The lowest band of a two-dimensional electron in a reversing magnetic field

H = −∂²/∂x² + (−i∂/∂y − A(x))² + V(x) acts in the continuum plane. The field B = A′ is 2 for x < 0, −2 for 0 < x < 2, −1 for 2 < x < 2.5 and 1 for x > 2.5, and A(0) = 0. V is −0.5 for 0 < x < 2, and otherwise 0. Enclose E, the bottom of the spectrum.

Bounds are rounded outwards (lower ones down, upper ones up), and the least values of G and the parabolas' minima are rounded down. Gaps come from the printed numbers.

Here A = 2x, −2x, −x − 2 and x − 7 in turn. For ψ = e^(iky)f(x), the potential for f is (A − k)² + V, with lowest level E(k). The commutator of the two velocities gives H ≥ −B + V ≥ −2. Keeping some kinetic energy, H ≥ −0.9975∂²/∂x² − 0.05B + V, a potential with steps −0.1, −0.4, 0.05 and −0.05 whose spectrum starts above −0.146.

From above, take f = −11 + 24x − 4x² on 0.5 < x < 5.5, and 0 elsewhere.
x | ∫f² | ∫f′² | ∫Af² | ∫A²f²
0.5 to 2 | 1359/5 | 312 | −17181/20 | 98613/35
2 to 2.5 | 3859/15 | 56/3 | −26309/24 | 392803/84
2.5 to 5.5 | 5688/5 | 336 | −19872/5 | 502686/35
The best k is ⟨A⟩ ≈ −3.5578, with energy 0.4000 + 13.1137 − 12.6579 − 0.0815 (the last from V), so E ≤ 0.775.

At k = −3.7, for any continuous F, expanding ∫(f′ + Ff)² ≥ 0 bounds E(k) by the least of G = F′ − F² + (A + 3.7)² + V.
x | F | G | least
below 0 | 0.92 + 0.8x | 13.6436 + 13.328x + 3.36x² | 0.426
0 to 0.5 | 0.92 − 4.52x | 7.8236 − 6.4832x − 16.4304x² | 0.474
0.5 to 1 | −1.3 − 0.08x | 11.42 − 15.008x + 3.9936x² | 0.405
1 to 1.5 | −2.5 + 1.12x | 8.06 − 9.2x + 2.7456x² | 0.437
1.5 to 2 | −2.56 + 1.16x | 7.7964 − 8.8608x + 2.6544x² | 0.401
2 to 2.5 | −1.04 + 0.4x | 2.2084 − 2.568x + 0.84x² | 0.432
2.5 to 3 | −0.94 + 0.36x | 10.3664 − 5.9232x + 0.8704x² | 0.430
3 to 3.5 | −1.42 + 0.52x | 9.3936 − 5.1232x + 0.7296x² | 0.400
3.5 to 4 | −1.56 + 0.56x | 9.0164 − 4.8528x + 0.6864x² | 0.439
4 to 4.5 | −0.92 + 0.4x | 10.4436 − 5.864x + 0.84x² | 0.427
above 4.5 | −3.62 + x | −1.2144 + 0.64x | 1.665
So E(−3.7) ≥ 0.400, against an uncertified estimate of 0.657.

Outside −8.5 ≤ k ≤ 4, |A − k| ≥ 4 for 0 ≤ x ≤ 2.5. Any zero of A − k then has 2.5 magnetic lengths of uniform field on each side. Cut out with Neumann ends, that oscillator starts above 0.98|B|, and the potential is higher everywhere else, so E(k) ≥ 0.98. In between, E(k) − k² is a minimum of functions linear in k, so it's concave and lies above its chords. Fine step potentials bound E(k) at each node:
k | E(k) ≥ | parabola below E back to the last node (rounded) | its minimum
−8.5 | 1.999 | – | –
−6.7 | 1.999 | k² + 15.2000k + 58.9490 | 1.189 at −7.60
−5 | 1.882 | k² + 11.6312k + 35.0379 | 1.216 at −5.82
−3.8 | 0.662 | k² + 7.7833k + 15.7987 | 0.653 at −3.89
−3.4 | 0.703 | k² + 7.3025k + 13.9715 | 0.639 at −3.65
−2.8 | 0.918 | k² + 6.5583k + 11.4413 | 0.688 at −3.28
−2 | 0.998 | k² + 4.9000k + 6.7980 | 0.795 at −2.45
−1.3 | 0.929 | k² + 3.2014k + 3.4009 | 0.838 at −1.60
−0.5 | 0.999 | k² + 1.8875k + 1.6928 | 0.802 at −0.94
0.2 | 0.999 | k² + 0.3000k + 0.8990 | 0.876 at −0.15
1 | 0.999 | k² − 1.2000k + 1.1990 | 0.839 at 0.60
1.8 | 0.999 | k² − 2.8000k + 2.7990 | 0.839 at 1.40
2.5 | 0.999 | k² − 4.3000k + 5.4990 | 0.876 at 2.15
3.2 | 0.999 | k² − 5.7000k + 8.9990 | 0.876 at 2.85
4 | 0.999 | k² − 7.2000k + 13.7990 | 0.839 at 3.60
The weakest stretch, −3.8 to −3.4, gives E ≥ 0.639.

Finite elements at k = −3.703 give E ≤ 0.65686. Adding nodes where the bound is weakest, with each E(k) bounded to five places:
nodes | weakest k | lower | gap/max abs(B) | seconds
2 | −2.21 | −38 | 19 | 0.9
4 | 1.00 | −8.1 | 4.4 | 2
7 | −6.73 | −1.2 | 0.93 | 3
11 | 0.25 | 0.43 | 0.11 | 4
16 | −3.63 | 0.6515 | 0.0027 | 6
20 | −3.71 | 0.65674 | 6.0e-5 | 7
With 20 nodes, the parabolas stay above the unrounded upper bound outside [−3.72, −3.63], so any minimizing k lies there.

At k = −3.703, ⟨x⟩ ≈ 2.76, ⟨(A − k)²⟩ ≈ 0.376 and E″ ≈ 1.1, and the regions hold 3.4e-5, 0.2019, 0.1925 and 0.6055 of the state (uncertified). The band dips at least 0.343 below the bulk Landau level 1.